Squares of spin sums for a Heisenberg magnet on a graph of six sites and ten bonds

Site i has spin sᵢ and spin vector Sᵢ (ħ = 1). Enclose the lowest eigenvalue E₀ of
  (a) H = 3S₁·S₂ + 2S₁·S₃ + 2S₁·S₄ + 2S₂·S₃ + 2S₂·S₄ + 2S₃·S₅ + 2S₃·S₆ + 2S₄·S₅ + 2S₄·S₆ + 3S₅·S₆, with all spins 1
  (b) H = S₁·S₂ + S₁·S₃ + S₁·S₄ + S₂·S₃ + S₂·S₄ + S₃·S₅ + S₃·S₆ + S₄·S₅ + S₄·S₆ + S₅·S₆, with all spins 1
  (c) H = S₁·S₂ + S₁·S₃ + S₁·S₄ + S₂·S₃ + S₂·S₄ + S₃·S₅ + S₃·S₆ + S₄·S₅ + S₄·S₆ + S₅·S₆, with spin 7/2 on sites 1, 2, 5 and 6; 1 on sites 3 and 4

Bounds are rounded outwards (lower ones down, upper ones up). Percentages come from the rounded numbers as printed, and those for product states are rounded up.

(a) Each Sᵢ² is a number, so any diagonal may be added to the matrix of couplings. The diagonal (3, 3, 5, 6, 3, 3) makes it positive semidefinite:
  2H + 3S₁² + 3S₂² + 5S₃² + 6S₄² + 3S₅² + 3S₆² = (1/3)(3S₁ + 3S₂ + 2S₃ + 2S₄)² + (1/3)(2S₃ + 2S₄ + 3S₅ + 3S₆)² + (2/15)(−4S₃ + 5S₄)² + (1/5)S₃².
So E₀ ≥ −[3·2 + 3·2 + 5·2 + 6·2 + 3·2 + 3·2]/2 = −23. Not every square can vanish:
  (−4S₃ + 5S₄)² ≥ 42. With A = S₃ and B = S₄ it equals −20(A + B)² + 36A² + 45B², which is least when A + B, A and B have the spins 2, 1 and 1.
  S₃² ≥ 2, as its spin is at least 1.
This adds [(2/15)·42 + (1/5)·2]/2, and E₀ ≥ −20.

For an upper bound, take coherent spins in a plane, with sites 1 to 6 at 0°, 120°, 240°, 240°, 120°, 0°. Each bond gives its coupling times sᵢsⱼ times a cosine. Leaving out any zeros, ⟨H⟩ = 3·(−1/2) + 2·(−1/2) + 2·(−1/2) + 2·(−1/2) + 2·(−1/2) + 2·(−1/2) + 2·(−1/2) + 2·(−1/2) + 2·(−1/2) + 3·(−1/2) = −11. For classical vectors of lengths sᵢ the same identity gives H ≥ −23/2, so no product state is more than 4.6% deeper.

To do better, take the state with
  S₅ + S₆ (spin 2) and S₃ + S₄ (spin 2) coupled to spin 0, with scalar product −6
  the singlet S₁·S₂ = −2
In a group of sites at its largest spin p, Sᵢ acts as sᵢ/p times the group's spin, and an inner bond gives sᵢsⱼ. A bond between separate factors of the state gives ⟨Sᵢᶻ⟩⟨Sⱼᶻ⟩. This gives ⟨H⟩ = 3·(−2) + 2·(−3/2) + 2·(−3/2) + 2·(−3/2) + 2·(−3/2) + 3 = −15.

Hence −20 ≤ E₀ ≤ −15, a gap of 33% of the trial energy's depth below the spectrum's mean (at 0). Numerically (uncertified) E₀ ≈ −18.0000, so the upper bound has 60% of the slack.

(b) The diagonal (1, 1, 4, 4, 1, 1) makes the couplings positive semidefinite:
  2H + S₁² + S₂² + 4S₃² + 4S₄² + S₅² + S₆² = (S₁ + S₂ + S₃ + S₄)² + (S₃ + S₄ + S₅ + S₆)² + 2(S₃ − S₄)².
So E₀ ≥ −[2 + 2 + 4·2 + 4·2 + 2 + 2]/2 = −12. Also
  (S₃ − S₄)² ≥ 2. With A = S₃ and B = S₄ it equals −(A + B)² + 2A² + 2B², which is least when the spins are 2, 1 and 1.
This adds [2·2]/2, and E₀ ≥ −10.

For an upper bound, take coherent spins in a plane, with sites 1 to 6 at 0°, 0°, 180°, 180°, 0°, 0°. Then ⟨H⟩ = 1 − 1 − 1 − 1 − 1 − 1 − 1 − 1 − 1 + 1 = −6. For classical vectors the same identity gives H ≥ −6, so this is a classical ground state.

To do better, take the state with
  S₁ + S₂ + S₅ + S₆ (spin 4) and S₃ + S₄ (spin 2) coupled to spin 2 up, with scalar product −10 and ⟨S₁ᶻ⟩ = ⟨S₂ᶻ⟩ = ⟨S₅ᶻ⟩ = ⟨S₆ᶻ⟩ = 5/6, ⟨S₃ᶻ⟩ = ⟨S₄ᶻ⟩ = −2/3
The moments follow from a rule: if spins p and q are coupled to total spin S with Sᶻ = S, the first has the mean z component [S(S+1) + p(p+1) − q(q+1)]/(2S + 2). This gives ⟨H⟩ = 1 − 5/4 − 5/4 − 5/4 − 5/4 − 5/4 − 5/4 − 5/4 − 5/4 + 1 = −8.

Hence −10 ≤ E₀ ≤ −8, a gap of 25% of the trial energy's depth below the spectrum's mean (at 0). Numerically E₀ ≈ −8.0000, so the lower bound has all of the slack.

(c) The diagonal (1, 1, 4, 4, 1, 1) makes the couplings positive semidefinite:
  2H + S₁² + S₂² + 4S₃² + 4S₄² + S₅² + S₆² = (S₁ + S₂ + S₃ + S₄)² + (S₃ + S₄ + S₅ + S₆)² + 2(S₃ − S₄)².
So E₀ ≥ −[63/4 + 63/4 + 4·2 + 4·2 + 63/4 + 63/4]/2 = −79/2 = −39.5. Also
  (S₃ − S₄)² ≥ 2. With A = S₃ and B = S₄ it equals −(A + B)² + 2A² + 2B², which is least when the spins are 2, 1 and 1.
This adds [2·2]/2, and E₀ ≥ −75/2 = −37.5.

For an upper bound, take coherent spins in a plane, with sites 1 to 6 at 0°, 150°, 240°, 240°, 120°, 330°. Then ⟨H⟩ = (49/4)·(−√3/2) + (7/2)·(−1/2) + (7/2)·(−1/2) + (7/2)·(−1/2) + (7/2)·(−1/2) + (49/4)·(−√3/2) = −7 − 49√3/4 ≤ −28.2176. For classical vectors the same identity gives H ≥ −57/2, so no product state is more than 1.1% deeper.

To do better, take the state with
  S₁ + S₃ (spin 9/2) and S₂ + S₄ (spin 9/2) coupled to spin 0, with scalar product −99/4
  the singlet S₅·S₆ = −63/4
This gives ⟨H⟩ = −539/36 + 7/2 − 77/18 − 77/18 + 7/2 − 63/4 = −581/18 ≤ −32.2777.

Hence −37.5 ≤ E₀ ≤ −32.2777, a gap of 16% of the trial energy's depth below the spectrum's mean (at 0). Numerically E₀ ≈ −35.5000, so the upper bound has 62% of the slack.